The lowest D° level of three bosons on a centre of charge 4, by projecting the repulsion

Three identical spinless bosons of unit mass and charge −1 move around a fixed charge Z = 4. In the continuum and in atomic units, H = Σᵢ(pᵢ²/2 − 4/rᵢ) + Σᵢ<ⱼ 1/rᵢⱼ. The sector D° has L = 2 and odd parity, with multiplets at E₁ ≤ E₂ ≤ …. Enclose E₁.

Bounds and ranges are rounded outwards (lower ends down, upper ends up), with the blocks' levels rounded down. The shares kept and each step's gap come from the printed numbers.

Without repulsion the orbitals lie at −8/n², and D° begins with 1s2p3d at −10.8889; 1s2p4d at −10.5. So E₁ ≥ −10.8889. As Z → ∞ the lowest level becomes 1s2p3d. The hydrogenic Slater integrals of 1s2p3d, in units of Z, are F⁰ = 59/243, G¹ = 112/2187 for 1s2p; F⁰ = 1819/16384, G² = 81/65536 for 1s3d; F⁰ = 207677/1953125, F² = 14502/390625, G¹ = 0.03737, G³ = 0.02180 for 2p3d.

For a projector P on pair functions, Cauchy–Schwarz gives 1/r₁₂ ≥ P(P r₁₂ P)⁻¹P (Bazley). With a single function this replaces ⟨1/r₁₂⟩ by 1/⟨r₁₂⟩. At Z = 4 the three pairs of 1s2p3d D° are:
pair | number | ⟨1/r₁₂⟩ | ⟨r₁₂⟩ | share kept
1s2p P° | 1 | F⁰ + G¹/3 = 1.039 | 1.277 | 75%
1s3d D | 1 | F⁰ + G²/5 = 0.4451 | 2.653 | 85%
2p3d D° | 1 | F⁰ − F²/5 − G¹/5 + 3G³/35 = 0.3732 | 3.038 | 88%
Summed over pairs, that keeps 1.49 of a repulsion of 1.86.

Let P cover all pairs from 1s, 2p, 3d, so that a boson outside this set feels no repulsion. Lower all omitted orbitals of each l to the first of them, written for instance ≥4d (Fox). This comparison Hamiltonian splits into blocks. The inner block, with all three in the set, has two states, starting at −9.3970. The others have infinitely degenerate levels. Here are the lowest few, one for each symmetry of the core, which is named by its largest component:
1s2p P° + ≥4d: −9.2151 − 8/16 ≥ −9.7151
1s3d D + ≥3p: −8.5112 − 8/9 ≥ −9.4001
1s + ≥3p, ≥4d: −8.0000 − 8/9 − 8/16 ≥ −9.3889
The first undercuts −9.3970, so E₁ ≥ −9.7151.

Next we add hydrogenic shells or compact orbitals r^(l+j) exp(−3.2r), j = 0, 1, …, whose one-boson levels are also replaced by lower bounds. Compact (1,1) means one s and one p in all. At each step E₁ lies above the lesser of the two block columns, and below full CI in the same orbitals, all verified in interval arithmetic. Gaps are relative to 1.5310, the best CI energy's rise above −10.8889, and times leave out the integrals and the other moves.
step | added | states | inner block's lowest level | lowest other block | CI | gap | seconds | other moves tried, and their gaps
1 | 1s, 2p, 3d | 2 | −9.3970 | P° + ≥4d at −9.7151 | −9.0314 | 45% | 0.05 | –
2 | 4d–5d | 15 | −9.4561 | P° + ≥6d at −9.4365 | −9.1937 | 17% | 0.02 | compact (1,1): 35%
3 | 3p, 6d | 54 | −9.4424 | P° + ≥7d at −9.3578 | −9.3228 | 7.8% | 0.05 | compact (1,1): 8.9%
4 | compact (1,1) | 98 | −9.4091 | P° + ≥7d at −9.3215 | −9.3459 | 4.1% | 0.03 | 4p, 7d: 7.0%
5 | compact (2,2,1) | 220 | −9.3780 | P° + ≥7d at −9.2889 | −9.3545 | 1.5% | 0.06 | 4p, 7d: 3.7%
6 | compact (3,3,2,1) | 541 | −9.3712 | P° + ≥7d at −9.2838 | −9.3560 | 0.99% | 0.09 | 4p, 7d: 1.5%; 4f: 1.2%
7 | compact (5,4,3,2) | 1128 | −9.3676 | P° + ≥7d at −9.2811 | −9.3567 | 0.71% | 0.1 | 4p, 7d: 0.97%; 4f: 0.74%
8 | compact (7,6,5,4,3) | 4232 | −9.3633 | P° + ≥7d at −9.2786 | −9.3575 | 0.38% | 0.4 | 4p, 7d: 0.71%; 4f: 0.52%
9 | 4f | 4833 | −9.3626 | P° + ≥7d at −9.2785 | −9.3579 | 0.31% | 0.5 | 4p, 7d: 0.38%
10 | 5f | 5482 | −9.3626 | P° + ≥7d at −9.2785 | −9.3579 | 0.31% | 0.6 | 4p, 7d: 0.31%
Step 2 moves the limiting block's ≥4d to ≥6d, worth 8(1/16 − 1/36) = 0.278, and the bound, now set by the inner block, gains 0.2590. Thus −9.3626 ≤ E₁ ≤ −9.3579, from step 10.

These diagnostics are uncertified, and use unrounded values. The last CI state's repulsion of 1.21 comes mainly from the pair symmetries below. The fourth column is the share that the projection misses in each step's own CI state. The last is how far the lowest inner level, whichever state that then is, falls if this symmetry's repulsion is dropped.
symmetry | pairs | repulsion | missed at steps 1–10 | fall
P° | 1.00 | 0.725 | 24%, 24%, 11%, 4.0%, 1.8%, 1.2%, 0.89%, 0.57%, 0.56%, 0.56% | 0.872
D | 1.00 | 0.260 | 15%, 0.84%, 1.2%, 1.0%, 0.51%, 0.20%, 0.14%, 0.040%, 0.016%, 0.015% | 0.327
D° | 1.00 | 0.224 | 12%, 2.9%, 2.7%, 2.5%, 2.4%, 2.0%, 1.4%, 0.43%, 0.069%, 0.064% | 0.253
In all 0.0043 is missed, 96% of it in P° pairs, against a last gap of 0.0047. Traces aside, the CI state (in brackets, the inner block's) has 1.000 (1.000) s, 0.999 (0.999) p and 1.000 (1.000) d bosons, and in unscreened orbitals it includes 51% (52%) 1s2p3d, 35% (35%) 1s2p4d, 8.0% (7.7%) 1s3p3d and 3.6% (3.5%) 1s3p4d.

A core with L = 0 and even parity can't couple with a free boson to D°. The D° continuum starts at the lowest P° level of two bosons, which a separate calculation puts in [−9.1108, −9.1107]. So E₁ is bound by 0.2471 to 0.2519. With the inner block's next level in place of its lowest, the lower bound on E₂ first clears −9.3579 at step 3, with −9.3578, and reaches −9.2785 at step 9, which proves E₂ − E₁ ≥ 0.0794.

Beyond first order, Δ = E₁ + (49/72)Z² − 0.46444Z lies in [−0.3315, −0.3267]. Projection and CI at other charges give:
Z = 6 (1s, 2p–3p, 3d–5d, 4f + 25 compact): E₁ in [−22.054, −22.042], Δ in [−0.341, −0.328]
Z = 10 (1s, 2p–4p, 3d–5d + 25 compact): E₁ in [−63.768, −63.741], Δ in [−0.357, −0.329]